Quantum free energy of a curved valley at T = 1/2

With ħ and Boltzmann's constant 1, H = (p_x² + p_y²)/2 + V on the whole plane, and V = x² + (9/2)y² + (1/8)(x² − y)². Bound F = −T ln Z, where Z = tr e^(−H/T).

Bounds are rounded outwards (lower ones down, upper ones up), and the gaps between them come from the printed numbers, unless stated otherwise.

Expanded, V = (1/8)x⁴ − (1/4)x²y + x² + (37/8)y².

Take a Gaussian state centred at 0 with covariances [1/3, 0; 0, 1/6] in position and [7/8, 0; 0, 3/2] in momentum. By Wick, ⟨x⁴⟩ = 1/3, ⟨x²y⟩ = 0, ⟨x²⟩ = 1/3 and ⟨y²⟩ = 1/6, so ⟨H⟩ = 19/16 + 1/24 + 1/3 + 37/48 = 7/3. The covariances' product has eigenvalues (n + ½)² = 1/4, 7/24, and those Bose occupations give the entropy S = Σ[(n + 1)ln(n + 1) − n ln n] ≈ 0.1697. Any state has ⟨H⟩ − TS ≥ F (Gibbs–Bogoliubov), so F ≤ 2.2485.

Oscillator states |n,m⟩ of frequencies 3/2 and 3 have ⟨H⟩ = (1/12)n² + (3/2)n + (73/24)m + 109/48, whose lowest values are 2.271, 3.854, 5.313, 5.604, 6.896, 7.521. By Peierls's inequality their Boltzmann factors sum to at most Z, so all those with n, m ≤ 17 together give F ≤ 2.2485.

From below, V = (9/8)x² + (9/2)y² − (1/8)y − 1/32 + P with P = (1/8)(x² − y − 1/2)² ≥ 0. Dropping P lowers every level, and leaves a harmonic well with floor −37/1152 at (0, 1/72) and ω² = 9/4, 9. The floor plus Σ T ln(2 sinh(ω/2T)), about −0.03212 + 0.72447 + 1.49876, gives F ≥ 2.1911.

Golden–Thompson, tr e^(A+B) ≤ tr e^A e^B, puts F above its classical value: Z ≤ (T/2π) ∫e^(−V/T). The first factor is 0.07958, and interval arithmetic puts the integral at most 0.7034, so F ≥ 1.4414.

Jensen's inequality for paths about their centroid (Feynman–Hibbs) smears V with variance 1/(12T) = 1/6 into (1/8)x⁴ − (1/4)x²y + (9/8)x² + (37/8)y² − (1/24)y + 91/96. The same formula then bounds Z from below, with an integral of at least 0.10033, so F ≤ 2.4152.

Another split, picked for its gap in a larger basis, is V = (7/4)x² + (9/2)y² − (3/4)y − 9/8 + P with P = (1/8)(x² − y − 3)². Now keep P, and let Π project on the harmonic well's states of few quanta. The levels of ΠHΠ bound F from above. Replacing P by the smaller PΠ(ΠPΠ)⁻¹ΠP (Bazley–Fox) bounds it from below, and changes only finitely many harmonic levels, so the rest sum exactly. Gaps are relative to the estimated mean energy above V's minimum, Δ ≈ 2.35.
quanta | states | F ≥ | F ≤ | gap/Δ | time
1 | 3 | 2.241 | 2.261 | 0.85% | <0.01 s
2 | 6 | 2.2450 | 2.2465 | 0.064% | <0.01 s
4 | 15 | 2.245221 | 2.245296 | 0.0032% | <0.01 s
6 | 28 | 2.2452271 | 2.2452295 | 0.00010% | 0.01 s
8 | 45 | 2.2452272 | 2.2452275 | 1.3×10⁻⁵% | 0.01 s
With 15 states the first levels lie in [2.2684, 2.2686], [3.833, 3.835], [5.3006, 5.3009], [5.534, 5.540], [6.862, 6.865], [7.33, 7.36]. With the first split, 45 states would leave an unrounded gap of 1.8×10⁻⁵% of Δ.

These are the bounds on F over a range of temperatures, with each simple method's parameters chosen anew.
T | harmonic: F ≥ | classical: F ≥ | 45 states | Gaussian: F ≤ | Peierls: F ≤ | Hibbs: F ≤
1 | 1.914 | 1.525 | [1.992, 1.993] | 2.001 | 2.002 | 2.021
1/2 | 2.191 | 1.441 | [2.245, 2.246] | 2.249 | 2.249 | 2.416
1/4 | 2.221 | 1.062 | [2.268, 2.269] | 2.271 | 2.271 | 3.006
1/8 | 2.221 | 0.703 | [2.268, 2.269] | 2.271 | 2.270 | 4.644